Where the heavier nuclei go in LiH₆⁸⁺ as a piece of the simple cubic lattice

Sites 1–7 are fixed at (0,0,1), (0,1,1), (1,0,1), (1,1,0), (1,1,1), (2,1,0) and (2,1,1), in units of 1.1. Arrangement I has Li on 1; II has Li on 2; III has Li on 3; IV has Li on 5. The other sites hold protons. An electron in ℝ³ has H = −½Δ − Σ Zᵢ/rᵢ in atomic units, Zᵢ being the 7 charges and rᵢ its distances to them. How do I, II, III and IV rank by the ground energy E, and by E + U with the nuclear repulsion U?

Bounds are rounded outwards (lower ones down, upper ones up). Differences and the percentage come from the printed bounds.

First, each one's point group, its repulsion, and the upper bound from an atomic orbital exp(−Zᵢrᵢ) on the best site:
I (C₁): U = 12/1.1 + 9/√2.42 + 4/√3.63 + 1/2.2 + 4/√6.05 + 3/√7.26 is in [21.98814, 21.98815]. Site 1 feels the potential 2/1.1 + 1/1.56 + 1/1.91 + 1/2.46 + 1/2.69 ≈ 3.76, and gives E ≤ −8.25.
II (C₁): U = 12/1.1 + 11/√2.42 + 2/√3.63 + 3/2.2 + 4/√6.05 + 1/√7.26 is in [22.39088, 22.39089]. Site 2 feels the potential 2/1.1 + 2/1.56 + 1/2.2 + 1/2.46 ≈ 3.96, and gives E ≤ −8.45.
III (C₁): U = 12/1.1 + 13/√2.42 + 4/√3.63 + 1/2.2 + 2/√6.05 + 1/√7.26 is in [23.00405, 23.00406]. Site 3 feels the potential 2/1.1 + 3/1.56 + 1/1.91 ≈ 4.26, and gives E ≤ −8.75.
IV (C₂): U = 16/1.1 + 11/√2.42 + 2/√3.63 + 1/2.2 + 2/√6.05 + 1/√7.26 is in [24.30504, 24.30505]. Site 5 feels the potential 4/1.1 + 2/1.56 ≈ 4.92, and gives E ≤ −9.40.

By Lieb's monotonicity theorem, E can't fall if none of the 21 distances shrinks. No matching of equal nuclei does that for any two of I, II, III and IV.

Write E = −k²/2. Relative to −½Δ + k²/2, each k/rᵢ has the eigenvalue 1/n on the nth shell of Sturmians (hydrogen orbitals with exponent k) about its site. Raising these to 1/(N+1) past shell N can only strengthen the attraction, and dropping them only weaken it, so finite matrices enclose E (Birman–Schwinger). The table has these enclosures, and how many of the 6 pairs they order.
N | I | II | III | IV | by E | by E+U | time
2 | [−12.6, −5.5] | [−12.6, −5.6] | [−12.6, −5.7] | [−12.6, −6.1] | 0 | 0 | 70 ms
4 | [−9.43, −7.22] | [−9.49, −7.51] | [−9.57, −7.91] | [−9.97, −8.61] | 0 | 0 | 0.2 s
6 | [−8.74, −7.88] | [−8.89, −8.16] | [−9.11, −8.57] | [−9.63, −9.22] | 3 | 3 | 0.6 s
8 | [−8.56, −8.16] | [−8.73, −8.39] | [−8.99, −8.73] | [−9.55, −9.35] | 4 | 5 | 3.8 s

N = 8 leaves open I/II, II/III in E, and I/II in E + U. The ground state is invariant under its point group, and the same shells give a floor ρ under the second invariant level. So an invariant Gaussian trial function with variance σ² has Temple's E ≥ ⟨H⟩ − σ²/(ρ − ⟨H⟩).
I: 791 functions (28 s) give E ≤ ⟨H⟩ ≤ −8.396497 and σ² ≤ 0.000473; with ρ = −6.41, E(I) ≥ −8.396497 − 0.000473/1.986497 ≥ −8.39674.
II: 791 functions (28 s) give E ≤ ⟨H⟩ ≤ −8.597888 and σ² ≤ 0.000442; with ρ = −6.41, E(II) ≥ −8.597888 − 0.000442/2.187888 ≥ −8.59810.
III: 791 functions (28 s) give E ≤ ⟨H⟩ ≤ −8.885029 and σ² ≤ 0.000430; with ρ = −6.35, E(III) ≥ −8.885029 − 0.000430/2.535029 ≥ −8.88520.

With the best bounds above, the differences in E are III − IV in [0.51, 0.67], II − III in [0.28692, 0.28732] and I − II in [0.20114, 0.20161]. So IV < III < II < I. The widest enclosure is 15% of the least difference between IV and I, 1.00326. The differences in E + U are II − I in [0.20112, 0.20161], III − II in [0.32584, 0.32626] and IV − III in [0.63, 0.79]. So I < II < III < IV.